A lower bound worked in full for HBC⁻ with B–H at 2.1 Å, (3e, 3o)

The model geometry is linear, with these bond lengths in Å: B–C 1.40; B–H 1.21. From there B–H is set to 2.1 Å, the pieces moving rigidly. H is the Coulomb Hamiltonian of 3 electrons in the 3 natural orbitals of a ²B₁ CASSCF/cc-pVDZ solution, with 5 inner orbitals (4 a₁, 1 b₂) kept full.

Orbitals (C2v labels; main atomic weights):
1 (a₁): σ(B–H); H 1s 57%, B 2p 26%
2 (b₁): π(B–C); C 2p 51%, B 2p 48%
3 (a₁): σ*(B–H); H 1s 42%, B 2p 28%

With E_pq = Σ_σ a†_pσ a_qσ, and leaving out the constant energy of the nuclei and inner orbitals, H = Σ h_pq E_pq + ½ Σ (pq|rs)(E_pq E_rs − δ_qr E_ps). The integrals below, rounded to whole millihartrees (mEh), define this finite model, whose lower bounds say nothing about the continuum. Those not related to them by permutation symmetry are zero.
h₁₁ = −883, h₂₂ = −595, h₃₃ = −678, h₁₃ = 5
(11|11) = 449, (22|22) = 413, (33|33) = 466, (11|22) = 237, (11|33) = 443, (22|33) = 270
(12|12) = 6, (13|13) = 147, (23|23) = 10
(11|13) = 55, (12|23) = −8, (13|22) = −74, (13|33) = 30

Enclose its lowest doublet energy E by a trial state and a certificate short enough to check.

Energy bounds are rounded outwards (lower ones down, upper ones up), and floors on eigenvalues and the certificate's constant are rounded down. Gaps come from the printed energies.

The determinant Φ with occupations |210⟩ has E₀ = 2h₁₁ + h₂₂ + (11|11) + 2(11|22) − (12|12) = −1444. These orthogonal functions have its spin:
E₃₁²Φ/2, with coupling to Φ (13|13) = 147, lies −2h₁₁ + 2h₃₃ − (11|11) + (33|33) − 2(11|22) + 2(22|33) + (12|12) − (23|23) = 489 above it
On Φ and these, H − E₀ has the lower triangle [0; 147, 489]. The coefficients 1, −0.28 give E ≤ −1444 − 43.9824/1.0784 ≤ −1484.78. Full CI, which is numerically exact, gives E ≤ −1485.821, so the correlation energy E₀ − E is 41.821 mEh.

On 3 electrons, H is a sum over pairs of K = (h + h′)/2 + v, where h and h′ act on the pair's two electrons and v is their repulsion. A doublet has on average 1.5 singlet and 1.5 triplet pairs. Each costs at least K's lowest eigenvalue for its spin (the D condition). The normalized pair 11 has 2×(−883)/2 + 449 = −434.0, and 12 has (−883 − 595)/2 + 237 ± 6. Here are K's blocks, as rounded lower triangles, each with a floor on its eigenvalues that was proved by exact elimination.
Singlet 11, 13, 22, 33: [−434.0; 81.3, −190.5; 6.0, −11.3, −182.0; 147.0, 46.0, 10.0, −212.0] ≥ −516.1
Singlet 12, 23: [−496.0; −79.5, −356.5] ≥ −532.1
Triplet 12, 23: [−508.0; 63.5, −376.5] ≥ −533.7
Triplet 13: −484.5
So E ≥ −1.5×532.1 − 1.5×533.7 = −1598.7, a gap of 270% of the correlation energy.

Holes give the Q condition. The full shell has the Fock elements F₁₁ = −883 + 449 + 2×237 − 6 + 2×443 − 147 = 773, F₂₂ = −595 + 413 + 2×237 − 6 + 2×270 − 10 = 816, F₃₃ = −678 + 466 + 2×443 − 147 + 2×270 − 10 = 1057 and F₁₃ = −50, and the energy tr(h + F) = 490. Its 3 holes have −F for h and the same repulsion, and form 1.5 singlet and 1.5 triplet pairs.
Singlet 11, 13, 22, 33: [−324.0; 113.1, −325.0; 6.0, −11.3, −403.0; 147.0, 77.8, 10.0, −591.0] ≥ −658.6
Singlet 12, 23: [−551.5; −57.0, −656.5] ≥ −681.5
Triplet 12, 23: [−563.5; 41.0, −676.5] ≥ −689.9
Triplet 13: −619.0
So E ≥ 490 − 1.5×681.5 − 1.5×689.9 = −1567.1, a gap of 194%.

Subtracting squares first does better. Let γ_pq = ⟨E_pq⟩ and Γ_pq,rs = Σ_στ ⟨a†_pσ a†_qτ a_sτ a_rσ⟩ = Γ_qp,sr = Γ_rs,pq in a real state, so that ⟨H⟩ = Σ h_pq γ_pq + ½ Σ (pr|qs) Γ_pq,rs. ‖B‖² is ⟨B†B⟩ summed over any spin components, P†_pq = a†_p↑a†_q↓ + a†_q↑a†_p↓ (one term if p = q), and σ_pq = a†_p σ a_q with Pauli's matrices.
s₁ = ‖P†₁₁ + 0.79P†₁₃ + 0.28P†₃₃‖² = 2.3266 − 1.6241γ₁₁ − 0.7025γ₃₃ − 2.0224γ₁₃ + 0.5Γ₁₁,₁₁ + 0.6241Γ₁₃,₁₃ + 0.6241Γ₁₃,₃₁ + 0.0392Γ₃₃,₃₃ + 1.58Γ₁₁,₁₃ + 0.28Γ₁₁,₃₃ + 0.4424Γ₁₃,₃₃
s₂ = ‖σ₁₃ − 0.28σ₃₁ + 0.08σ₂₂‖² = 0.2352γ₁₁ + 0.0192γ₂₂ + 3γ₃₃ − 2.1568Γ₁₃,₁₃ − 1.0784Γ₁₃,₃₁ − 0.0192Γ₂₂,₂₂ + 1.68Γ₁₁,₃₃ − 0.2304Γ₁₂,₂₃ − 0.1152Γ₁₂,₃₂
s₃ = ‖−E₂₂ + 0.77E₁₃ + 0.22E₃₁ + 1‖² = 1 + 0.0484γ₁₁ − γ₂₂ + 0.5929γ₃₃ + 1.98γ₁₃ + 0.6413Γ₁₃,₃₁ + Γ₂₂,₂₂ + 0.3388Γ₁₁,₃₃ − 1.98Γ₁₂,₃₂

In ⟨H⟩ − 45.4s₁ − 61.3s₂ − 89.3s₃, these coefficients change:
constant: −2.3266×45.4 − 89.3 ≥ −194.93
γ₁₁: −883 + 1.6241×45.4 − 0.2352×61.3 − 0.0484×89.3 ≈ −828.01
γ₂₂: −595 − 0.0192×61.3 + 89.3 ≈ −506.88
γ₃₃: −678 + 0.7025×45.4 − 3×61.3 − 0.5929×89.3 ≈ −882.95
γ₁₃: 10 + 2.0224×45.4 − 1.98×89.3 ≈ −75
Γ₁₁,₁₁: 224.5 − 0.5×45.4 = 201.8
Γ₁₃,₁₃: 443 − 0.6241×45.4 + 2.1568×61.3 ≈ 546.88
Γ₁₃,₃₁: 147 − 0.6241×45.4 + 1.0784×61.3 − 0.6413×89.3 ≈ 127.5
Γ₂₂,₂₂: 206.5 + 0.0192×61.3 − 89.3 ≈ 118.38
Γ₃₃,₃₃: 233 − 0.0392×45.4 ≈ 231.22
Γ₁₁,₁₃: 110 − 1.58×45.4 ≈ 38.27
Γ₁₁,₃₃: 147 − 0.28×45.4 − 1.68×61.3 − 0.3388×89.3 ≈ 1.05
Γ₁₂,₂₃: −16 + 0.2304×61.3 ≈ −1.88
Γ₁₂,₃₂: −148 + 0.1152×61.3 + 1.98×89.3 ≈ 35.88
Γ₁₃,₃₃: 60 − 0.4424×45.4 ≈ 39.92
Sharing each, unrounded, among its equal moments gives new integrals, and a new K.
Singlet 11, 13, 22, 33: [−424.41; 0.54, −181.10; 6.00, −11.31, −270.12; 1.05, 1.71, 10.00, −420.51] ≥ −424.77
Singlet 12, 23: [−424.44; −1.75, −414.91] ≥ −424.76
Triplet 12, 23: [−436.44; −0.13, −434.91] ≥ −436.46
Triplet 13: at least −436.11
So E ≥ −194.93 − 1.5×424.77 − 1.5×436.46 ≥ −1486.78, a gap of 2.3%, and with the short trial state −1486.78 ≤ E ≤ −1484.78.

What each square buys, with the weights optimized afresh each time:
square | E ≥ with those up to it | E ≥ with all but it
s₁ | −1505.1 | −1521.0
s₂ | −1497.9 | −1505.1
s₃ | −1486.8 | −1497.9

A semidefinite program over all squares of aa, a†a† and a†a (DQG) certifies −1486.213 (a gap of 0.94%, in 0.01 s). Adding T1 and T2′, the sums of two squares of cubic operators whose three-electron terms cancel, gives −1485.822 (exact but for rounding).